Ground-state energy of a 1:2:1 mixture of point ions with Z = 3, 12 and 20 in 3 dimensions

Classical point ions of the species P, Q and R, with charges Z = 3, 12 and 20, fill space in the proportions 1:2:1. The pair energy is Z_i Z_j/r. A rigid background of charge density −1 neutralizes them, so a formula unit takes the volume 47. Bound E₀, the infimum of the energy per formula unit PQ₂R over all periodic arrangements, with any cell.

Bounds are rounded outwards (lower ones down, upper ones up). Gaps and other differences come from the printed bounds.

Spread each charge over a ball of radius a. That can only lower the repulsions, and the smeared system's field energy is nonnegative. Undoing the self-energy and the change in the background's attraction leaves −3Z²/(5a) − 2πZa²/5 per particle (Onsager, Lieb and Narnhofer). With one radius for all, the best volume is ΣZ²/ΣZ = 697/47, so a = 1.524 and E₀ ≥ −411.59 (bounds use the unrounded a). It's better to let each cover just the background that it neutralizes, which gives −0.9Z²/a:
species | a | bound per particle | number
P | 0.89470 | −9.0534 | 1
Q | 1.4202 | −91.2517 | 2
R | 1.6839 | −213.7907 | 1
The sum is E₀ ≥ −405.35.

Neutral crystals can coexist as thick slabs, and their energies add. The table gives Ewald energies per particle. It has the pure crystals and the best compounds tried (overall or for this composition), whose free parameters are tuned within a range.
formula | structure type | if unmixed | change | value, at most
P | bcc | – | – | −9.0123
Q | bcc | – | – | −90.8389
R | bcc | – | – | −212.8236
PR | rock salt | −110.9180 | −0.17 | −111.0887
PR | NiAs (c/a = 1.64) | −110.9180 | −0.16 | −111.0740
P₂Q | AlB₂ (c/a = 1.06) | −36.2878 | −0.085 | −36.3723
P₂R | AlB₂ (c/a = 1) | −76.9494 | −0.22 | −77.1741
Q₂R | MgCu₂ | −131.5005 | −0.20 | −131.7031
PQ₂R | Heusler | −100.8784 | 2.1 | −98.7491
P₁₃Q | NaZn₁₃ | −14.8571 | −0.030 | −14.8869
P₁₃R | NaZn₁₃ | −23.5703 | −0.031 | −23.6010
The lowest combination with the right composition is (1/3) P₂Q + (1/6) P₂R + (5/6) Q₂R, with E ≤ −404.217. Here P₂Q is P6/mmm with a = 2.697 and c/a = 1.059, Q at (0, 0, 0), P at (1/3, 2/3, 1/2). Here P₂R is P6/mmm with a = 3.110 and c/a = 0.998, R at (0, 0, 0), P at (1/3, 2/3, 1/2). Here Q₂R is Fd-3m (origin choice 1) with a = 7.061, R at (0, 0, 0), Q at (5/8, 5/8, 5/8). This state is 1.133 above the better smearing bound. Overlaps account (from unrounded values) for 0.4% (P–P), 1.1% (P–Q), 0.6% (P–R), 15.0% (Q–Q), 2.2% (Q–R) and 4.6% (R–R), and field energy for the rest.

More generally, replace each pair energy by a smooth h_ij(r) that is no larger. If the matrix of Fourier transforms ĥ_ij(k) is positive semidefinite, the sum of h over all pairs and self-pairs is a sum of squares over k, so keeping k = 0 alone gives E₀ ≥ [Σ n_i n_j ∫(h_ij − v_ij)/47 − Σ n_i h_ii(0)]/2, where n = 1, 2, 1 and v_ij is the true pair energy. A semidefinite program takes h_ij as a Gaussian-smoothed pair energy plus a polynomial in r² times a Gaussian, and interval arithmetic verifies it. Its dual is the relaxed optimum, a set of neighbour shells (uncertified, and counted only above 0.02 neighbours) that no crystal need have. The uniform balls aren't among these functions, which is why a low degree can do worse. The table has the nearest shell of the pairs with R. Gaps are relative to the size of the upper bound.
method | R around P | R around Q | R around R | lower bound | gap | seconds (per Gaussian width)
one radius | – | – | – | −411.59 | 1.8% | –
own radii | – | – | – | −405.35 | 0.28% | –
degree 3 | – | 0.51 at 2.93 | 14.1 at 3.15 | −406.55 | 0.58% | 0.4
degree 7 | 3.12 at 2.39 | 2.98 at 2.88 | 7.65 at 3.12 | −404.900 | 0.17% | 0.7
degree 15 | 4.39 at 2.37 | 3.63 at 2.87 | 5.91 at 3.13 | −404.723 | 0.13% | 1.5
degree 25 | 4.52 at 2.37 | 3.41 at 2.87 | 6.21 at 3.13 | −404.718 | 0.12% | 2.8
So −404.718 ≤ E₀ ≤ −404.217. For comparison, P₂Q has 3 P around P at 1.56, 6 Q around P at 2.11 and 6 Q around Q at 2.70; P₂R has 3 P around P at 1.80, 6 R around P at 2.37 and 8 R around R at 3.10–3.11; Q₂R has 6 Q around Q at 2.50, 6 R around Q at 2.93 and 4 R around R at 3.06.

Do the species mix? For one species with Z = 1 at density 1, the same method proves an energy ε of at least −1.448107 per particle. By scaling, a fully separated state, whatever its crystals, has E ≥ Σ n Z^(5/3) ε ≥ −404.597, and the pure crystals above give E ≤ −403.513. No trial state here is below −404.597, so the bounds only show that mixing saves at most 1.205 per formula unit.